Th¹³⁺ with a weaker or stronger exclusion principle

The thorium ion Th¹³⁺ has 77 electrons and a fixed nucleus, with H = Σᵢ(−½∇ᵢ² − 90/rᵢ) + W (continuum, nonrelativistic, atomic units), where W sums 1/rᵢⱼ over 2926 pairs. Suppose that the electrons were fermions with g spin states: g = 2 is the real case, and g = 77 has the same lowest energy as bosons. Bound the lowest energy E(g) for g = 1, 2, 3, 4, 5 and 77.

Bounds on energies and on their ratios are rounded outwards (lower ones down, upper ones up). Gaps and percentages come from the printed numbers.

Without W, shell n holds gn² particles at −4050/n²:

g | shell populations | Σ 1/(2n²) | E(g) ≥
1 | 1, 4, 9, 16, 25, 22 | 101/36 | −22725
2 | 2, 8, 18, 32, 17 | 217/50 | −35154
3 | 3, 12, 27, 35 | 179/32 | −45310
4 | 4, 16, 36, 21 | 213/32 | −53916
5 | 5, 20, 45, 7 | 247/32 | −62522
77 | 77 | 77/2 | −311850

Smearing the 77 electrons to Gaussians of width s lowers their repulsion, and their difference from a screening charge (charges q shaped like exp(−r²/a²)) has a positive Coulomb energy. Dropping that square gives Onsager's inequality W ≥ Σᵢu(rᵢ) − D, with u(r) = maxₛ[Σq erf(r/√(a² + s²))/r − 1/(√(2π)s)] and D = ΣΣqq′/√(π(a² + a′²)). That leaves independent electrons, whose lowest levels we add up. This holds for every g, with g(2l + 1) places in each level of −½∇² − 90/r + u.

For g = 1, (q, a) = (3.2, 0.035), (12.7, 0.12), (31, 0.36), (29.4, 0.95) gives D ≤ 5491.83 and, per electron, the lower bounds 1s −3737.43, 2s −742.55, 2p³ −733.11, 3s −233.54, 3p³ −227.76, 3d⁵ −216.35, 4s −84.02, 4p³ −80.71, 4d⁵ −74.23, 4f⁷ −64.92, 5s −32.04, 5p³ −30.22, 5d⁵ −26.70, 5f⁷ −21.67, 5g⁹ −15.39, 6s −13.48, 6p³ −12.58, 6d⁵ −10.87, 6f⁷ −8.56, 7s −6.91, 7p³ −6.49, 6g² −5.96, so E(1) ≥ −10579.81 − 5491.83 ≥ −16072. Hartree–Fock for 1s 2s 2p³ 3s 3p³ 3d⁵ 4s 4p³ 4d⁵ 4f⁷ 5s 5p³ 5d⁵ 5f⁷ 5g⁹ 6s 6p³ 6d⁵ 6f⁷ 6g² 7s 7p³ gives E(1) ≤ −15885.

For g = 2, (q, a) = (3.3, 0.022), (14.2, 0.081), (33.4, 0.25), (25.7, 0.63) gives D ≤ 8780.14 (the unrounded sum of self-energies near 197, 993, 1780, 418 and cross terms near 630, 496, 152, 2036, 648, 1429) and, per electron, the lower bounds 1s² −3566.22, 2s² −627.67, 2p⁶ −609.07, 3s² −164.96, 3p⁶ −155.47, 3d¹⁰ −137.16, 4s² −47.78, 4p⁶ −43.32, 4d¹⁰ −34.88, 4f¹⁴ −23.21, 5s² −16.57, 5p⁶ −14.80, 5d⁹ −11.63, so E(2) ≥ −15932.37 − 8780.14 ≥ −24713. Hartree–Fock for [Xe] 4f¹⁴ 5d⁹ gives E(2) ≤ −24316.

For g = 3, (q, a) = (2.4, 0.014), (9.2, 0.047), (26.2, 0.13), (38.5, 0.41) gives D ≤ 11318.49 and, per electron, the lower bounds 1s³ −3431.31, 2s³ −550.36, 2p⁹ −523.74, 3s³ −128.72, 3p⁹ −116.81, 3d¹⁵ −94.25, 4s³ −34.13, 4p⁹ −29.53, 4d¹⁵ −21.29, 5s³ −12.74, 4f⁵ −11.33, so E(3) ≥ −20292.25 − 11318.49 ≥ −31611. Hartree–Fock for 1s³ 2s³ 2p⁹ 3s³ 3p⁹ 3d¹⁵ 4s³ 4p⁹ 4d¹⁵ 4f² 5s³ 5p³ gives E(3) ≤ −31036.

For g = 4, (q, a) = (2.9, 0.013), (12.9, 0.047), (35.3, 0.15), (25.4, 0.43) gives D ≤ 13754.46 and, per electron, the lower bounds 1s⁴ −3319.69, 2s⁴ −489.24, 2p¹² −456.06, 3s⁴ −100.86, 3p¹² −87.60, 3d²⁰ −62.95, 4s⁴ −26.75, 4p¹² −22.44, 4d⁵ −15.26, so E(4) ≥ −23874.66 − 13754.46 ≥ −37630. Hartree–Fock for 1s⁴ 2s⁴ 2p¹² 3s⁴ 3p¹² 3d²⁰ 4s⁴ 4p¹² 4d⁵ gives E(4) ≤ −36883.

For g = 5, (q, a) = (3.9, 0.013), (15.8, 0.049), (40.4, 0.16), (16.8, 0.39) gives D ≤ 16409.23 and, per electron, the lower bounds 1s⁵ −3212.95, 2s⁵ −433.68, 2p¹⁵ −394.96, 3s⁵ −76.34, 3p¹⁵ −62.45, 3d²⁵ −37.22, 4s⁵ −20.34, 4p² −16.66, so E(5) ≥ −26541.52 − 16409.23 ≥ −42951. Hartree–Fock for 1s⁵ 2s⁵ 2p¹⁵ 3s⁵ 3p¹⁵ 3d²⁵ 4s⁵ 4p² gives E(5) ≤ −42034.

For g = 77, (q, a) = (2.9, 0.0055), (18.9, 0.011), (38.5, 0.021), (16.5, 0.04) gives D ≤ 115591.83 (the unrounded sum of self-energies near 610, 12955, 28159, 2715 and cross terms near 5029, 5803, 1337, 34635, 8482, 15866) and, per electron, the lower bounds 1s⁷⁷ −834.23, so E(77) ≥ −64235.71 − 115591.83 ≥ −179828. Hartree–Fock for 1s⁷⁷ gives E(77) ≤ −172265. By hand, 77 copies of exp(−ζr) with ζ = 90 − 5 × 76/16 = 66.25 give −77ζ²/2 ≤ −168978.

Each gap, split by evaluating the steps in the determinant, against its exchange and self-interaction energy X (uncertified):

g | gap | gap/upper bound's size | smearing loss | dropped square | the rest | X | gap/X
1 | 187 | 1.2% | 69 | 116 | 2 | 323 | 0.58
2 | 397 | 1.6% | 173 | 221 | 3 | 410 | 0.97
3 | 575 | 1.9% | 253 | 318 | 4 | 464 | 1.2
4 | 747 | 2.0% | 332 | 408 | 7 | 518 | 1.4
5 | 917 | 2.2% | 405 | 505 | 7 | 563 | 1.6
77 | 7563 | 4.4% | 2896 | 4602 | 65 | 1501 | 5.0

Thomas–Fermi theory would make E proportional to g^(2/3), which ratios of the bounds can test.

g | (g/2)^(2/3) | E(g)/E(2), certified | that scaling is
1 | 0.630 | 0.642 to 0.661 | too small
3 | 1.310 | 1.255 to 1.301 | too large
4 | 1.587 | 1.492 to 1.548 | too large
5 | 1.842 | 1.700 to 1.767 | too large
77 | 11.402 | 6.970 to 7.396 | too large

So the exclusion principle costs Th¹³⁺ between 147552 and 155512 hartree.